The hyperfine ground state of a metal ion with 17 nuclei

A spin 1, S₁, has H = Σ A S₁·I (model values, MHz) with 1 × ⁵¹V (I = 7/2, A = 60), 1 × ¹⁹F (I = 1/2, A = 20), 2 × ¹⁴N (I = 1, A = 10), 2 × ¹⁹F (I = 1/2, A = 6), 4 × ¹⁹F (I = 1/2, A = 3), 6 × ¹⁹F (I = 1/2, A = −8) and 1 × ¹H (I = 1/2, A = −24). Bound the lowest energy E₀.

Bounds are rounded outwards (lower ones down, upper ones up), term by term in the sums for δ and for the coupled state. Errors come from the printed bounds.

E₀ is at least the sum of the minima of H's parts, and for spins a ≤ b a dot product lies between −a(b+1) and ab. Nucleus by nucleus, E₀ ≥ −60×1×(7/2 + 1) − 20×(1/2)×(1 + 1) − 2×10×1×(1 + 1) − 2×6×(1/2)×(1 + 1) − 4×3×(1/2)×(1 + 1) − 6×8×1×(1/2) − 24×1×(1/2) = −390.

Call the groups' total spins S₂ to S₈. A star of bonds has no sign problem, so by Perron–Frobenius the ground state has each at its largest size, K = 7/2 for S₂, 1/2 for S₃, 2×1 = 2 for S₄, 2×1/2 = 1 for S₅, 4×1/2 = 2 for S₆, 6×1/2 = 3 for S₇ and 1/2 for S₈. Lieb–Mattis gives its total spin, S = |7/2 + 1/2 + 2 + 1 + 2 − 3 − 1/2 − 1| = 9/2. The collinear state gives E₀ ≤ −1×(60×7/2 + 20×1/2 + 10×2 + 6×1 + 3×2 + 8×3 + 24×1/2) = −288, and group by group E₀ ≥ −60×1×(7/2 + 1) − 20×(1/2)×(1 + 1) − 10×1×(2 + 1) − 6×1×(1 + 1) − 3×1×(2 + 1) − 8×1×3 − 24×1×(1/2) = −377.

Slice the couplings into nested layers, each with one coupling to a sum of spins S(…):
  40 S₁·S₂ ≥ −40×1×(7/2 + 1) = −180
  10 S₁·S(2,3) ≥ −10×1×(4 + 1) = −50
  4 S₁·S(2,3,4) ≥ −4×1×(6 + 1) = −28
  3 S₁·S(2,3,4,5) ≥ −3×1×(7 + 1) = −24
  3 S₁·S(2…6) ≥ −3×1×(9 + 1) = −30
  −8 S₁·S₇ ≥ −8×1×3 = −24
  −24 S₁·S₈ ≥ −24×1×(1/2) = −12
So E₀ ≥ −348.

The negative couplings give at least −36, and the positive ones can be treated better. Split S₁ into 2 spins 1/2, and minimize each alone. For spin 1/2 and A > 0 the ground state has every group up and the central spin down, mixed with single flip-flops. Its energy is −ΣAK/2 − δ, where the secular equation reads δ = Σ A²K/(2ΣAK + 2δ − A). Here 2ΣAK = 504 and A²K = 60²×7/2 = 12600, 20²×1/2 = 200, 10²×2 = 200, 6²×1 = 36, 3²×2 = 18. The right side falls with δ, so upper and lower bounds alternate, starting from half the largest A:
  δ ≤ 30 gives δ ≥ 12600/504 + 200/544 + 200/554 + 36/558 + 18/561 ≥ 25 + 0.36 + 0.36 + 0.06 + 0.03 = 25.81
  δ ≥ 25.81 gives δ ≤ 12600/495.62 + 200/535.62 + 200/545.62 + 36/549.62 + 18/552.62 ≤ 25.43 + 0.38 + 0.37 + 0.07 + 0.04 = 26.29
  δ ≤ 26.29 gives δ ≥ 12600/496.58 + 200/536.58 + 200/546.58 + 36/550.58 + 18/553.58 ≥ 25.373 + 0.372 + 0.365 + 0.065 + 0.032 = 26.207
  δ ≥ 26.207 gives δ ≤ 12600/496.414 + 200/536.414 + 200/546.414 + 36/550.414 + 18/553.414 ≤ 25.383 + 0.373 + 0.367 + 0.066 + 0.033 = 26.222
So E₀ ≥ −36 − 2×(504/4 + 26.222) = −340.444.

From above, couple spins of sizes a and b to c (a ⊗ b → c), step by step. In a coupled state Sᵢ acts as gᵢS(X) (projection theorem), with g = 1 at first. Joining X to Y adds the energy G times the product S(X)·S(Y), where G = Σ A gᵢgⱼ over the bonds between them:
  Align S(2,3) to 4: g = 1/8 for spin 1/2 and 7/8 for spin 7/2.
  S₁ with S(2,3), 1 ⊗ 4 → 3: product (12 − 2 − 20)/2 = −5, G = 60×(7/8) + 20×(1/8) = 55, energy −275; g scales by (2 − 5)/12 = −1/4 and 5/4.
  S(1,2,3) with S₄, 3 ⊗ 2 → 5: product (30 − 12 − 6)/2 = 6, G = 10×(−1/4) = −2.5, energy −15; g scales by (12 + 6)/30 = 3/5 and 2/5.
  S(1,2,3,4) with S₈, 5 ⊗ 1/2 → 9/2: product (24.75 − 30 − 0.75)/2 = −3, G = −24×(−3/20) = 3.6, energy −10.8; g scales by (30 − 3)/24.75 = 12/11 and −1/11.
  S(1,2,3,4,8) with S₅, 9/2 ⊗ 1 → 11/2: product (35.75 − 24.75 − 2)/2 = 4.5, G = 6×(−9/55) = −54/55, energy −243/55; g scales by (24.75 + 4.5)/35.75 = 9/11 and 2/11.
  S(1…5,8) with S₇, 11/2 ⊗ 3 → 5/2: product (8.75 − 35.75 − 12)/2 = −19.5, G = −8×(−81/605) = 648/605, energy < −20.885; g scales by (35.75 − 19.5)/8.75 = 13/7 and −6/7.
  S(1…5,7,8) with S₆, 5/2 ⊗ 2 → 9/2: product (24.75 − 8.75 − 6)/2 = 5, G = 3×(−1053/4235) = −3159/4235, energy −3159/847.
So E₀ ≤ −275 − 15 − 10.8 − 243/55 − 20.885 − 3159/847 < −329.83, with S = 9/2.

Diagonalizing 2760 states certifies −337.44 ≤ E₀ ≤ −337.43 MHz. Measured from the upper end, and relative to the 49.43 that it gains below the collinear state, the errors are 106% for nuclei, 80% for groups, 21% for layers, 6.1% for δ and 15% for the coupled state. At total Sᶻ = 9/2, ⟨Sᶻ⟩ ≈ −0.707 for S₁, 2.837 for S₂, 0.438 for S₃, 1.824 for S₄, 0.939 for S₅, 1.942 for S₆, −2.389 for S₇ and −0.384 for S₈.